Thermal magnetization of the spin-½ Ising ferromagnet in a tilted field on the diamond chain with cross bonds at T = 3

The infinite diamond chain with cross bonds has sites A, B and C in each cell (x). The bonds are A–B, A–B(−1), A–C, A–C(−1), B–C and their translates, where a bare letter means cell 0. Each site has Pauli matrices X, Y, Z, and H is the sum of −ZᵢZⱼ over bonds and −Xᵢ − Zᵢ over sites. Bound ⟨Z₁⟩, where spin 1 is on A, in any equilibrium state at temperature T = 3 that has all of H's symmetries.

Bounds are rounded outwards (lower ones down, upper ones up), and the gaps between them come from the printed numbers.

In equilibrium no local operator a can lower the free energy, which gives the energy–entropy balance ⟨a†[H,a]⟩/T ≥ ⟨a†a⟩ ln(⟨a†a⟩/⟨aa†⟩). The right side is convex, and so at least its tangent (1 + t)⟨a†a⟩ − c⟨aa†⟩ whenever c ≥ eᵗ.

Number the nearby sites 2 = B, 3 = B(−1), 4 = C, 5 = C(−1), 6 = A(1). Then [H, X₁] = −2iY₁Z₂ − 2iY₁Z₃ − 2iY₁Z₄ − 2iY₁Z₅ − 2iY₁ and [H, Z₁] = 2iY₁, and so on. Symmetry, with complex conjugation, reduces the averages needed below to m₁ = ⟨Z₁⟩, m₂ = ⟨Z₂⟩, m₃ = ⟨X₂⟩, m₄ = ⟨Z₁Z₂⟩, m₅ = ⟨Z₂Z₄⟩ and m₆ = ⟨X₁⟩. Each inequality is scaled to whole numbers.

For a lower bound:
a = X₂ + iY₂ has ⟨a†a⟩ = 2 − 2m₂, ⟨aa†⟩ = 2 + 2m₂ and ⟨a†[H,a]⟩ = −4 − 8m₁ + 2m₃ + 8m₄ + 4m₅, and with t = 3/2, c = 9/2 gives 4 − 4m₁ + 21m₂ + m₃ + 4m₄ + 2m₅ ≥ 0.
a = X₁ + iY₁ has ⟨a†a⟩ = 2 − 2m₁, ⟨aa†⟩ = 2 + 2m₁ and ⟨a†[H,a]⟩ = −4 + 4m₁ − 16m₂ + 16m₄ + 2m₆, and with t = 2, c = 15/2 gives 23 + 67m₁ − 16m₂ + 16m₄ + 2m₆ ≥ 0.
The positive operator (1 − Z₃)(1 + Z₁) gives 1 + m₁ − m₂ − m₄ ≥ 0.
Added with weights 5, 3, 59, these make 148 + 240m₁ − 2m₂ + 5m₃ + 9m₄ + 10m₅ + 6m₆ ≥ 0. As no m exceeds 1 in size, m₁ ≥ −3/4.

Imposing this for every a on k connected sites, at 12 equally spaced t up to ±2.2, with stationarity and positive density matrices on k + 1 sites, is a semidefinite program. Gaps are relative to a 14-site cluster's uncertified 0.77.
k | shapes of k sites | unknown averages | m₁ ≥ | m₁ ≤ | gap | time
1 | 2 | 13 | −0.655 | 0.959 | 210% | 0.4 s
2 | 2 | 65 | 0.084 | 0.907 | 107% | 0.4 s
3 | 4 | 269 | 0.462 | 0.865 | 52% | 18 s

At k = 3, the range is [−0.934, 0.980] without the balance inequalities, [−0.091, 0.980] with only the negative t, [0.112, 0.866] with only the positive t, and [0.422, 0.925] with four t up to ±1.8. Leaving out stationarity gives [0.397, 0.878]. At other temperatures, with the t spaced to suit, it is [0.096, 0.134] at T = 12, [0.218, 0.384] at T = 6, [0.486, 0.980] at T = 3/2 and [0.816, 0.981] at T = 3/4.